A wire network of five cells at flux 1/8 per square

· 1 · · ·
· 1 2 2 ·
2 2 2 2 3
4 2 2 · ·
5 · · · ·

Equal digits mark the unit squares of one cell, and thin wires follow the cells' outlines. With f = 1/8 flux quanta per square, bound the lowest eigenvalue λ of (−i d/ds − a)², where a is the vector potential along a wire and junctions are Kirchhoff. In a superconductor, λ sets the Little–Parks shift of Tc.

Bounds are rounded outwards (lower ones down, upper ones up). Percentages come from the printed bounds.

From the picture's lower left corner, the junctions are at A(2, 4), B(1, 3), C(4, 3), D(0, 2), E(4, 2), F(0, 1), G(1, 1). A ring of length P whose flux is δ from an integer costs at least (2πδ/P)². Share out each wire's kinetic energy among rings:

cells enclosed | wires | P | flux | level | share | share×level ≥
1 | AB AB′ | 6 | 1/4 | π²/144 | 1/3 | 0.0228
3 | CE CE′ | 4 | 1/8 | π²/256 | 1/3 | 0.0128
5 | FG FG′ | 4 | 1/8 | π²/256 | 1/3 | 0.0128
2, 3 | AB AC BD CE′ DG EG | 16 | 9/8 | π²/4096 | 1/3 | 0.0008
4, 5 | DF DG FG′ | 6 | 1/4 | π²/144 | 1/3 | 0.0228
1, 2, 3, 4 | AB′ AC BD CE′ DF EG FG | 18 | 3/2 | π²/324 | 1/3 | 0.0101
1, 2, 4, 5 | AB′ AC BD CE DF EG FG′ | 18 | 3/2 | π²/324 | 1/3 | 0.0101

No wire's shares may exceed 1 in all, and each wire collects share×level from every ring through it. The phase θ is for later.

wire | cells beside it | ℓ | θ = 2πf∫x dy | share used | cost per probability
AB | 1, 2 | 2 | −π/2 | 2/3 | 0.0228 + 0.0008 = 0.0236
AB′ | 1 | 4 | 0 | 1 | 0.0228 + 0.0101 + 0.0101 = 0.0430
AC | 2 | 3 | −π | 1 | 0.0008 + 0.0101 + 0.0101 = 0.0210
BD | 2 | 2 | 0 | 1 | 0.0008 + 0.0101 + 0.0101 = 0.0210
CE | 2, 3 | 1 | −π | 2/3 | 0.0128 + 0.0101 = 0.0229
CE′ | 3 | 3 | −5π/4 | 1 | 0.0128 + 0.0008 + 0.0101 = 0.0237
DF | 4 | 1 | 0 | 1 | 0.0228 + 0.0101 + 0.0101 = 0.0430
DG | 2, 4 | 2 | −π/4 | 2/3 | 0.0008 + 0.0228 = 0.0236
EG | 2 | 4 | −3π/4 | 1 | 0.0008 + 0.0101 + 0.0101 = 0.0210
FG | 4, 5 | 1 | 0 | 2/3 | 0.0128 + 0.0101 = 0.0229
FG′ | 5 | 3 | π/4 | 1 | 0.0128 + 0.0228 + 0.0101 = 0.0457

The cheapest wire bounds the whole, so λ ≥ 0.0210, set by AC, BD and EG. From above, London's trial state has constant modulus. If its phase winds (0, 1, 0, 0, 0) times around the cells, its loop currents 2πj obey Kirchhoff's equations, with lengths as resistances and winding − flux as the source:

6j₁ − 2j₂ = −1/4
−2j₁ + 14j₂ − j₃ − 2j₄ = 1 − 1
−j₂ + 4j₃ = −1/8
−2j₂ + 4j₄ − j₅ = −1/8
−j₄ + 4j₅ = −1/8

Thus j ≈ (−0.04716, −0.01647, −0.03537, −0.05045, −0.04386), and Σj×(right side) ≈ 0.02800. Times 4π², over the total length 26, this gives λ ≤ 0.04252. The windings (0, 2, 0, 0, 0) give the next-lowest value, 0.1189.

Solving on each wire gives an exact count. The levels below k² number Σ⌊kℓ/π⌋ plus the negative pivots of the Hermitian matrix with diagonal Σ cot kℓ and off-diagonals −Σexp(iθ)/sin kℓ.

Here every kℓ is below π, so only the pivots count.

k | pivots, A to G | count
0.2 | 4.80, 3.92, 6.91, 7.91, 1.36, 8.00, 0.0051 | 0
0.2001 | 4.80, 3.92, 6.90, 7.91, 1.36, 7.99, −0.00056 | 1

The count gives 0.040000 ≤ λ ≤ 0.040041. The rings reach 52% of that upper bound, and London's exceeds it by 6.2%.

The three methods at this and other fields:

flux f | rings' bound, best shares | λ | London's bound | windings
1/20 | 0.0169 | 0.0334 to 0.0335 | 0.0351 | (0, 0, 0, 0, 0)
1/10 | 0.00866 | 0.0234 to 0.0235 | 0.0243 | (0, 1, 0, 0, 0)
1/8 | 0.0224 | 0.040000 to 0.040041 | 0.0426 | (0, 1, 0, 0, 0)
1/5 | 0.0290 | 0.0833 to 0.0834 | 0.0971 | (0, 2, 0, 0, 0)
3/10 | 0.0302 | 0.141 to 0.142 | 0.193 | (1, 3, 0, 0, 0)
2/5 | 0.0283 | 0.0921 to 0.0922 | 0.233 | (1, 3, 0, 1, 0)
1/2 | 0.0215 | 0.0637 to 0.0638 | 0.248 | (1, 4, 0, 1, 0)